A moment bootstrap for the pair-hopping model on a chain with four-rings and three sites per cell at n = 1

Spin-½ electrons move on an infinite one-dimensional lattice with sites A, B and C in each cell. Each cell's bonds, with the far end's cell offset in brackets, are of three types:
  α: A–B
  β: A–C, B–C(1)
  γ: A–A(1), B–B(1)
Coordination numbers are 4 for A and B, and 2 for C.

  H = Σ_bonds [−t T_ij − W P_ij] + Σ_sites (U/2) q_i²,

with T_ij = Σ_σ (c†_iσ c_jσ + h.c.), q_i = n_i − 1 and P_ij = c†_i↑ c†_i↓ c_j↓ c_j↑ + h.c. Here t = 1, W = −1 and U = 4. There is n = 1 electron per site, and e is the ground-state energy per site. Which families of operators raise the lower bound on e most?

Bounds on e are rounded outwards (lower ones down, upper ones up). Gaps and percentages come from the rounded bounds.

For any operators O_a, the matrix ⟨O_a† O_b⟩ is positive semidefinite. The expectation values (moments) of a ground state averaged over the symmetries of H, particle–hole included, obey this. So the least energy of all symmetric moments that do, and that have the given density, is a lower bound, which a sum of squares certifies. Sites are named by position, so B1 is site B of cell 1. The equations of motion
  [c↑(A1), H] = −[c↑(A0) + c↑(B1) + c↑(C1) + c↑(A2)] + 4(n↓(A1) − ½) c↑(A1) + c†↓(A1) [c↓(A0) c↑(A0) + c↓(B1) c↑(B1) + c↓(C1) c↑(C1) + c↓(A2) c↑(A2)],
  [c↑(C1), H] = −[c↑(B0) + c↑(A1)] + 4(n↓(C1) − ½) c↑(C1) + c†↓(C1) [c↓(B0) c↑(B0) + c↓(A1) c↑(A1)]
suggest which O to try.

Positive density matrices on single bonds, kept throughout, give e ≥ −1.9710. At that optimum the amplitudes g = ⟨c†_i↑ c_j↑⟩ around site A have Σg² = 4 × 0.4381² ≈ 0.768, above Pauli's limit ⟨n↑⟩(1 − ⟨n↑⟩) = 0.500 × 0.500 ≈ 0.250. Operators are taken from windows: those of radius 0 to 5, counted in bonds, around the site A0 hold 1, 5, 11, 17, 23 and 29 sites. Taking as O every c_i and c†_i in the largest window gives −1.2417. That optimum has Σg² = 0.103² + 0.248² + 2 × 0.242² ≈ 0.189. The site is empty, spin up, spin down or doubly occupied with probabilities 0.0329, 0.4671, 0.4671 and 0.0329, for which Cauchy–Schwarz allows 0.4671(√0.0329 + √0.0329)² ≈ 0.061, so no state has these moments. Adding b_iσ = (2n_i,−σ − 1)c_iσ gives −1.0651. With windows of radius 0, 1, 2, 3 and 5 this bound is −1.9710, −1.2384, −1.0696, −1.0656 and −1.0651.

Upper bounds come from trial states. Uncorrelated sites, filled at random so as to minimize just the on-site terms, have energy 0. A Hartree–Fock state in a doubled cell (local spins up to 0.43, hardly any net spin) gives e ≤ −0.5785. Matrix-product states of bond dimension 16, 40 and 100 give e ≤ −0.6391, −0.6533 and −0.6563. A gap is the distance from a lower bound to −0.6563, relative to the energy 0.6563 gained over the uncorrelated sites.

Each round now tries every remaining family and keeps the best. One-site operators fill the window of radius 2, and the others that of radius 1, which has 4 bonds. Here a pair i, j is a bond; l is two bonds from i; S is the spin. Adjoints and all spin components are included. The 4-site ρ is the density matrix of the sites A0 B0 A1 C1. A ground state also has ⟨[H, O]⟩ = 0, which is tried for number-conserving O of low degree whose equation needs no new moments. Each entry is the rise of the rounded lower bound, in percent of the distance 0.4088 from −1.0651 to the upper bound, and 0 stands for anything under 0.05.
family | new moments at first | round 1 | round 2 | round 3 | round 4 | round 5 | round 6
{n_i, n_i², S_i, c†_i c_j} | 96 | 28.4 | 4.6 | 2.0 | 0.5 | 0.2 | 0.1
{c_i c_i, c_i c_j} | 29 | 3.9 | 0 | 0 | 1.0 | 0.5 | 0.4
q_i c_j | 155 | 31.2 | 5.3 | 3.5 | 3.2 | kept | kept
S_i c_j | 155 | 36.3 | 11.6 | kept | kept | kept | kept
c†_i c_j c_j | 149 | 49.9 | 7.0 | 5.5 | kept | kept | kept
S_i S_j | 11 | 14.9 | 2.0 | 0 | 0 | 0 | 0
q_i q_j | 11 | 0 | 0 | 0 | 0 | 0 | 0
S_i b_j | 155 | 30.3 | 6.8 | 1.6 | 2.3 | 1.2 | 0.9
q_i b_j | 155 | 15.4 | 1.8 | 1.9 | 1.2 | 0.5 | 0.3
c_i c_l | 38 | 0 | 0 | 0 | 0 | 0.1 | 0
S_i c_l | 214 | 4.5 | 5.5 | 2.0 | 2.2 | 2.2 | kept
4-site ρ | 440 | 59.4 | kept | kept | kept | kept | kept
⟨[H, O]⟩ = 0 | 0 | no equations | no equations | no equations | 0.5 | 0.4 | 0.3
Once c†_i c_j c_j is in, the gain from {c_i c_i, c_i c_j} grows from 0% to 1.0%. Most of what c†_i c_j c_j offered in round 1 is also supplied by 4-site ρ. Most of what q_i c_j offered in round 1 is also supplied by 4-site ρ.

In the ladder each row adds to those above it. The last columns are some uncertified means at one optimum. Sums and limits use their unrounded values.
added | moments | largest matrix | seconds for this solve alone | lower bound | gap | q_i² on A and B | T_ij on α | T_ij on β | T_ij on γ | S_i·S_j on α | Σg² | its Cauchy–Schwarz limit
bonds only | 20 | 4 | <0.1 | −1.9710 | 200% | 0.259 | 1.752 | 1.752 | 1.752 | −0.556 | 0.768 | 0.192
c_i | 44 | 29 | <0.1 | −1.2417 | 89% | 0.066 | 0.411 | 0.991 | 0.967 | −0.701 | 0.189 | 0.061
b_i | 112 | 58 | <0.1 | −1.0651 | 62% | 0.284 | 0.478 | 0.992 | 0.816 | −0.537 | 0.159 | 0.203
4-site ρ | 552 | 58 | 0.7 | −0.8221 | 25% | 0.223 | 0.488 | 0.758 | 0.832 | −0.363 | 0.137 | 0.173
S_i c_j | 688 | 66 | 0.7 | −0.7745 | 18% | 0.236 | 0.422 | 0.800 | 0.805 | −0.138 | 0.132 | 0.180
c†_i c_j c_j | 827 | 74 | 0.9 | −0.7521 | 15% | 0.222 | 0.447 | 0.790 | 0.767 | −0.132 | 0.125 | 0.173
q_i c_j | 960 | 82 | 1 | −0.7391 | 13% | 0.219 | 0.447 | 0.784 | 0.758 | −0.152 | 0.123 | 0.171
S_i c_l | 1234 | 94 | 1 | −0.7300 | 11% | 0.223 | 0.425 | 0.781 | 0.763 | −0.120 | 0.122 | 0.173
S_i b_j | 1403 | 102 | 2 | −0.7262 | 11% | 0.229 | 0.429 | 0.780 | 0.767 | −0.120 | 0.123 | 0.176
all the others at once | 1687 | 110 | 3 | −0.7221 | 10% | 0.234 | 0.423 | 0.789 | 0.775 | −0.115 | 0.125 | 0.179
A spin with four neighbours has Σ_j S_i·S_j ≥ −1.5. In the row '4-site ρ', site A holds a spin with probability 0.777, which allows −1.166, yet the sum is −1.475. The later rows respect this to 0.01 at that site.

From the bound −0.7262 after round 6, leaving out c_i costs 0.1446; b_i costs 0.0798; c†_i c_j c_j costs 0.0195; 4-site ρ costs 0.0195; S_i c_j costs 0.0146; q_i c_j costs 0.0092; S_i c_l costs 0.0079; S_i b_j costs 0.0038.

The gap 0.0658 of the best bound splits among the terms of H by the difference of their uncertified means:
term | coefficient per site | mean in the bound | in the best trial state | part of the gap
q_i² on A and B | 4/3 | 0.2342 | 0.2107 | −0.031
q_i² on C | 2/3 | 0.1511 | 0.1518 | 0.0005
T_ij on α bonds | −1/3 | 0.4232 | 0.4112 | 0.004
P_ij on α bonds | 1/3 | −0.0044 | 0.0164 | 0.007
T_ij on β bonds | −2/3 | 0.7889 | 0.7732 | 0.010
P_ij on β bonds | 2/3 | 0.0448 | 0.0522 | 0.005
T_ij on γ bonds | −2/3 | 0.7749 | 0.6809 | 0.063
P_ij on γ bonds | 2/3 | 0.0303 | 0.0414 | 0.007

Result: −0.7221 ≤ e ≤ −0.6563, a gap of 10%. The best mean-field energy found, −0.5785, is too high by 0.0778 to 0.1436.